Relaxation rate of a birth–death process with pairwise autocatalysis

A count n = 0, 1, 2, … rises by one at rate b(n) = 2 + n + 0.2n(n − 1) (inflow + division + pairwise autocatalysis) and falls by one at rate d(n) = 0.05n(n − 1)(n − 2) + 0.1n(n + 1) (three-body loss + recombination with an excess partner). Bound the generator's gap Δ, with no cut-off on n.

Bounds are rounded outwards (lower ones down, upper ones up), and the constant B in Hardy's inequality is rounded up. Percentages come from the printed bounds.

For any observable f, the differences f(n+1) − f(n) decay under a tridiagonal matrix whose row n is −d(n), a(n) = b(n) + d(n+1), −b(n+1). Constants drop out, so its lowest level is Δ. A positive trial vector with successive ratios v(n) gives Chen's Barta-type bound Δ ≥ inf κ(n), κ = a(n) − d(n)/v(n−1) − b(n+1)v(n).
With v = 1, κ = 0.15n² − 0.35n − 0.8, and runs −0.8, −1, −0.9, −0.5, 0.2, 1.2, …. Its least value is at n = 1, and gives no bound.

From π(n+1)/π(n) = b(n)/d(n+1), the equilibrium π runs 0.00044, 0.0044, 0.022, 0.064, 0.124, 0.173, 0.187, 0.163, 0.118, 0.073, 0.040, 0.019, 0.0081, 0.0031, …, with median 6. Hardy's inequality gives Δ ≥ 1/(4B), where B is the largest product of a tail's probability and the resistance Σ1/(πb) between it and the median. From the unrounded π, the largest on each side are 0.000436 × 1238 for n ≤ 0 and 0.262 × 0.735 for n ≥ 8. So Δ ≥ 1/(4 × 0.54) ≥ 0.462.

To force κ ≥ x, take p(n) = b(n+1)v(n) from the pivots p(n) = a(n) − x − b(n)d(n)/p(n−1):
n | b | d | a | p at x = 1.5, rounded down | at 1.52, up
0 | 2 | 0 | 2.2 | 0.7 | 0.68
1 | 3 | 0.2 | 3.6 | 1.24 | 1.2
2 | 4.4 | 0.6 | 5.9 | 2.27 | 2.18
3 | 6.2 | 1.5 | 9.4 | 3.8 | 3.62
4 | 8.4 | 3.2 | 14.4 | 5.82 | 5.46
5 | 11 | 6 | 21.2 | 8.35 | 7.6
6 | 14 | 10.2 | 30.1 | 11.4 | 9.8
7 | 17.4 | 16.1 | 41.4 | 15.3 | 11.3
8 | 21.2 | 24 | 55.4 | 20.6 | 8.86
9 | 25.4 | 34.2 | 72.4 | 28.7 | −27.1
10 | 30 | 47 | 92.7 | 42 | –
11 | 35 | 62.7 | 116.6 | – | –
As p(10) ≥ b(11), continue with v = 1. Then κ(11 + j) − 1.5 ≥ 0.15j² + 2.95j + 12 ≥ 0, so Δ ≥ 1.5. The pivot −27.1 shows that a finite block has a level at or below 1.52, so Δ ≤ 1.52.

The same two tests, with x optimized:
pivots kept | tail v | Δ ≥ | Δ ≤ | width over the best upper bound | seconds
2 | 1 | none | 1.86 | – | 0.05
5 | 1 | none | 1.604 | – | 0.04
7 | 1 | 1.10 | 1.550 | 30% | 0.04
9 | 1 | 1.483 | 1.523 | 2.7% | 0.04
11 | 1 | 1.5069 | 1.5122 | 0.35% | 0.05
14 | 1 | 1.50926 | 1.50946 | 0.013% | 0.05
16 | 1 | 1.50932 | 1.50934 | 0.0013% | 0.05

So 1.50932 ≤ Δ ≤ 1.50934, a width of 0.0013% of the upper bound. Hardy reaches 31% of that bound. The test function n has ⟨b⟩/Var n ≈ 15.67/4.626, about 2.24 times that bound (uncertified).